Weighted Anderson clusters for the spin-½ Heisenberg asymmetric sawtooth chain

Each cell n ∈ ℤ has spins aₙ and bₙ of length ½ (ħ = 1), and

H = Σₙ [aₙ·bₙ + 0.5 bₙ·aₙ₊₁ − 0.5 aₙ·aₙ₊₁].

Bound the ground-state energy per cell, e, by sharing each coupling among its copies in a finite cluster, equally and then optimally.

Gaps and percentage ranges come from the printed, rounded bounds, and the ranges are rounded outwards (lower ends down, upper ends up).

If the translates of K add up to H, then e is at least K's lowest level. All bounds are verified and rounded outwards. On the consecutive sites a₁, b₁, a₂, equal shares give

K = a₁·b₁ + (1/2) b₁·a₂ − (1/2) a₁·a₂.

For total spin ½, with a₁ + b₁ of length 0 or 1, the matrix is [[−3/4, √3/4], [√3/4, 1/4]]. The sectors of K begin at −(1 + √7)/4 ≈ −0.9114 for total spin ½ (2 multiplets) and 0.25 for 3/2 (1). So e ≥ −0.912.

On the consecutive sites a₁, b₁, a₂, b₂, a₃ (written a₁…a₃), equal shares give

K = (1/2) (a₁·b₁ + a₂·b₂) + (1/4) (b₁·a₂ + b₂·a₃) − (1/4) (a₁·a₂ + a₂·a₃).

The sectors of K begin at −0.8805 for total spin ½ (5 multiplets), −0.411 for 3/2 (4) and 0.25 for 5/2 (1). So e ≥ −0.881.

The lowest multiplet has ⟨a₁·b₁⟩ = −0.69 and ⟨a₂·b₂⟩ = −0.58; ⟨b₁·a₂⟩ = −0.21 and ⟨b₂·a₃⟩ = −0.37; ⟨a₁·a₂⟩ = 0.16 and ⟨a₂·a₃⟩ = 0.22. To first order, moving part of a positive coupling to a copy with a higher mean, or of a negative coupling to a copy with a lower mean, raises the level, though the joint optimum need not follow this for every copy. Optimizing and rounding gives

K = 0.25 a₁·b₁ + 0.75 a₂·b₂ + 0.5 b₁·a₂ − 0.5 a₂·a₃.

The sectors of K begin at −0.860 for total spin ½, −0.608 for 3/2 and 0.25 for 5/2. So e ≥ −0.860.

Matrix-product states of bond dimension χ give e ≤ −0.791 (χ = 2), −0.8385 (χ = 4) and −0.83968 (χ = 8 to 48). For 13 of the 23 clusters tried, picked by their results, the table has the lower bound with equal shares, that level's total spin, and the bound with optimized shares. A gap is the distance to −0.83968 as a fraction of |e| ≈ 0.83968.

cluster | spins | states | equal shares | total spin | gap | optimized | gap | time
a₁b₁a₂ | 3 | 8 | −0.912 | ½ | 8.6% | −0.912 | 8.6% | 0.01 s
a₁…b₂ | 4 | 16 | −0.912 | 0 | 8.6% | −0.912 | 8.6% | 0.01 s
b₁…b₃ | 5 | 32 | −0.867 | ½ | 3.3% | −0.860 | 2.4% | 0.02 s
b₁…a₄ | 6 | 64 | −0.869 | 0 | 3.5% | −0.860 | 2.4% | 0.02 s
a₁…a₄ | 7 | 128 | −0.868 | ½ | 3.4% | −0.8461 | 0.76% | 0.05 s
b₁…a₅ | 8 | 256 | −0.856 | 0 | 1.9% | −0.8461 | 0.76% | 0.1 s
a₁…a₅ | 9 | 512 | −0.861 | ½ | 2.5% | −0.8421 | 0.29% | 0.1 s
b₁…a₆ | 10 | 1024 | −0.8497 | 0 | 1.2% | −0.8421 | 0.29% | 0.2 s
a₁…a₆ | 11 | 2048 | −0.857 | ½ | 2.1% | −0.84067 | 0.12% | 0.5 s
b₁…a₇ | 12 | 4096 | −0.8471 | 0 | 0.88% | −0.84064 | 0.11% | 2 s
a₁…a₇ | 13 | 8192 | −0.854 | ½ | 1.7% | −0.84015 | 0.056% | 2 s
b₁…b₇ | 13 | 8192 | −0.8476 | ½ | 0.94% | −0.84017 | 0.058% | 2 s
b₁…a₈ | 14 | 16384 | −0.84561 | 0 | 0.71% | −0.84013 | 0.054% | 10 s

So −0.84013 ≤ e ≤ −0.83968. The lower bound comes from the row b₁…a₈, by a separate certificate that is not printed. Optimized, a₁…a₅ already beats the −0.84561 of 14 spins with equal shares. On a₁…a₆ optimizing gains 0.01633. With the rest kept equal, reweighting aₙ·bₙ alone recovers 67% of the unrounded gain; bₙ·aₙ₊₁ alone, 43%; aₙ·aₙ₊₁ alone, 38% (separate gains need not add up).

On b₁…a₈, the rounded shares below, listed from left to right, prove e ≥ −0.84025. This cluster's −0.84013 in the table above uses the shares before rounding. At the optimum, some state of the lowest level gives all copies of a term one mean. The means are uncertified.

term | copies' means at equal shares | new shares | common mean at the optimum | trial state
aₙ·bₙ | −0.67, −0.67, −0.68, −0.67, −0.66, −0.60 | 0.05, 0.17, 0.27, 0.27, 0.18, 0.06 | −0.665 | −0.667
bₙ·aₙ₊₁ | −0.22, −0.19, −0.18, −0.18, −0.19, −0.20, −0.35 | 0.02, 0.07, 0.12, 0.14, 0.1, 0.05, 0 | −0.200 | −0.197
aₙ·aₙ₊₁ | 0.14, 0.14, 0.14, 0.14, 0.15, 0.22 | −0.04, −0.09, −0.13, −0.13, −0.08, −0.03 | 0.150 | 0.148

The classical energy is −0.5, so fluctuations deepen it by 67.9 to 68.1%. Linear spin-wave theory gives −0.7425, above [−0.84013, −0.83968].

With coupling J on aₙ·aₙ₊₁, the cluster a₁…a₃ has these rounded best shares. The upper bounds use χ ≤ 16.

J | equal-share bound | shares of aₙ·bₙ | bₙ·aₙ₊₁ | aₙ·aₙ₊₁ | e ≥ | e ≤
−0.25 | −0.835 | 0.2, 0.8 | 0.4, 0.1 | 0.1, −0.35 | −0.818 | −0.805
−0.75 | −0.931 | 0.2, 0.8 | 0.4, 0.1 | −0.2, −0.55 | −0.908 | −0.878
−1 | −0.983 | 0.25, 0.75 | 0.5, 0 | −0.25, −0.75 | −0.959 | −0.921
−1.5 | −1.092 | 0.2, 0.8 | 0.4, 0.1 | −0.7, −0.8 | −1.067 | −1.014